Closed-walk bounds for the Kitaev model on a three-coordinated hexagonal net, K = (3, 2)

Spins 1/2, with their three Pauli matrices Γ, sit on an infinite three-coordinated hexagonal net. Its 3D cell has six sites (A1 to A6), and A5(0,−1,1) is A5 shifted by (0,−1,1) cells. Each cell's nine bonds form two symmetry classes:
class 1, K₁ = 3: A1–A2, A3–A6, A4–A5 (making dimers)
class 2, K₂ = 2: A1–A3, A1–A5(0,−1,1), A2–A4(1,0,1), A2–A6(0,−1,0), A3–A4, A5–A6(−1,0,0) (making chains)
A site uses a different Γ for each of its bonds in H = Σ K ΓᵢΓⱼ. Bound the ground-state energy per site, e, without assuming a flux sector.

Bounds are rounded outwards (lower ones down, upper ones up), and any percentage after “over” down. Gaps come from the printed bounds.

Kitaev's mapping turns H into free Majorana fermions with conserved bond signs uᵢⱼ = −uⱼᵢ = ±1. For the best signs, e = −⟨|ε|⟩/2, averaged over the eigenvalues ε of Mᵢⱼ = iKuᵢⱼ. Row sums show |ε| ≤ 7. The moments μₙ = ⟨εⁿ⟩ count closed walks, and odd loops cancel against their reverses. Let w₁, w₂, w₃, w₄, w₅, w₆, w₇ be the mean product of iu around these loops, from −1 (π flux) to 1:
w₁: A1–A2–A4(1,0,1)–A5(1,0,1)–A6(0,0,1)–A3(0,0,1)–A4(0,0,1)–A5(0,0,1)–A1(0,1,0)–A2(0,1,0)–A6–A3, three dodecagons a cell
w₂: A1–A2–A4(1,0,1)–A5(1,0,1)–A1(1,1,0)–A3(1,1,0)–A4(1,1,0)–A2(0,1,−1)–A1(0,1,−1)–A5–A4–A3, six dodecagons a cell
w₃: A1–A2–A6(0,−1,0)–A3(0,−1,0)–A4(0,−1,0)–A5(0,−1,0)–A6(−1,−1,0)–A2(−1,0,0)–A4(0,0,1)–A5(0,0,1)–A1(0,1,0)–A2(0,1,0)–A6–A3, six 14-site loops a cell
w₄: A1–A3–A6–A2(0,1,0)–A1(0,1,0)–A5(0,0,1)–A4(0,0,1)–A3(0,0,1)–A1(0,0,1)–A2(0,0,1)–A6(0,−1,1)–A3(0,−1,1)–A4(0,−1,1)–A5(0,−1,1), six 14-site loops a cell
w₅: A1–A2–A6(0,−1,0)–A5(1,−1,0)–A4(1,−1,0)–A3(1,−1,0)–A6(1,−1,0)–A2(1,0,0)–A1(1,0,0)–A3(1,0,0)–A4(1,0,0)–A5(1,0,0)–A6–A3, three 14-site loops a cell
w₆: A1–A2–A4(1,0,1)–A5(1,0,1)–A6(0,0,1)–A2(0,1,1)–A1(0,1,1)–A3(0,1,1)–A4(0,1,1)–A2(−1,1,0)–A6(−1,0,0)–A5–A4–A3, six 14-site loops a cell
w₇: A1–A3–A4–A5–A6(−1,0,0)–A2(−1,1,0)–A4(0,1,1)–A3(0,1,1)–A1(0,1,1)–A5(0,0,2)–A4(0,0,2)–A2(−1,0,1)–A6(−1,−1,1)–A5(0,−1,1), three 14-site loops a cell
With ΣK² = 17 at A1,
  μ₂ = 17
  μ₄ = 465
  μ₆ = 14753
  μ₈ = 503713
  μ₁₀ = 17979057
  μ₁₂ = 661277553 + 559872w₁ + 497664w₂
  μ₁₄ = 24857364801 + 82301184w₁ + 78962688w₂ + 5225472w₃ + 5225472w₄ + 2612736w₅ + 2322432w₆ + 516096w₇
  μ₁₆ = 950010613569 + 7468692480w₁ + 7604305920w₂ + 907739136w₃ + 907739136w₄ + 453869568w₅ + 429981696w₆ + 101449728w₇ + 47775744v
where −1 ≤ v ≤ 1 averages the twelve further loops a cell that 16 steps can trace.

Cauchy–Schwarz gives e ≥ −√μ₂/2 ≥ −2.0616. An even polynomial that touches t = |ε| from above at 5/2 and 6 uses more:
  314100 + 76981t² − 1592t⁴ + 16t⁶ − 294780t = (2t − 5)²(t − 6)²(349 + 68t + 4t²) ≥ 0.
Averaging gives 294780⟨|ε|⟩ ≤ 1118545 for any flux. So e ≥ −223709/117912 > −1.8973.

For a trial sector, take u = 1 along each bond as listed, but −1 on A4–A5 and A2–A6(0,−1,0), repeated in every cell. Then w₁ = −1, w₂ = 1, w₃ = −1, w₄ = 1, w₅ = 1, w₆ = 1 and w₇ = 1, and this sector has μ₄ = 465 and μ₆ = 14753. Hölder's inequality gives e ≤ −√(μ₂³/μ₄)/2 ≤ −1.6252, and polynomials under |ε| of degree 8, 12, 16, 20 and 32 give −1.7626, −1.8030, −1.8293, −1.8402 and −1.8504. An uncertified band sum is −1.8533.

Any even polynomial above |ε| on [0, 7] bounds e from below once every loop is given its worst flux. A linear program picks one of each degree, and Sturm's theorem checks it. The last two columns describe the uncertified optimum, and like the gap they use the loop relations.
degree | loop types | e ≥ | with loop relations | relative gap to −1.8504 | touches at t | w₁, w₂, w₃, w₄
2 | 0 | −2.0616 | −2.0616 | 11% | 4.1 | –
4 | 0 | −1.9603 | −1.9603 | 5.9% | 3.4, 7.0 | –
6 | 0 | −1.8955 | −1.8955 | 2.4% | 2.4, 5.7 | –
8 | 0 | −1.8808 | −1.8808 | 1.6% | 2.1, 5.4, 7.0 | –
10 | 0 | −1.8656 | −1.8656 | 0.82% | 1.7, 4.5, 6.2 | –
12 | 2 | −1.8633 | −1.8633 | 0.70% | 1.7, 4.3, 6.0, 7.0 | −1, −1
14 | 7 | −1.8615 | −1.8599 | 0.51% | 1.5, 3.7, 5.1, 6.2 | −1, −1, 1, 1
16 | 9 | −1.8610 | −1.8594 | 0.49% | 1.5, 3.5, 4.9, 6.2, 7.0 | −1, −1, 1, 1
18 | 20 | −1.8607 | −1.8584 | 0.43% | 1.4, 3.0, 4.4, 5.4, 6.3 | −1, −1, 1, 1
20 | 53 | −1.8607 | −1.8582 | 0.42% | 1.4, 2.8, 4.3, 5.3, 6.2, 7.0 | −1, −1, 1, 1
Loops of types 1 and 3 merge into one of type 5, whose sign is their product. That relation requires −w₁ + w₃ + w₅ ≤ 1. Without the relations, the optimum at degree 14 has w₁ = −1, w₃ = 1 and w₅ = 1, which makes the left side 3.

The best lower bound is the table's entry for degree 20 with loop relations, from a separate polynomial that isn't printed. So −1.8582 ≤ e ≤ −1.8504. At degree 20 with the loop relations, w₁ ≥ 0.57 would force e ≥ −1.8503, so over 21% of those dodecagons have π flux. The 0.0078 between the bounds is too wide for this energy argument to fix the sign of w₁, w₂ or w₃. Only w₁, w₂ and w₃ were tested in this way.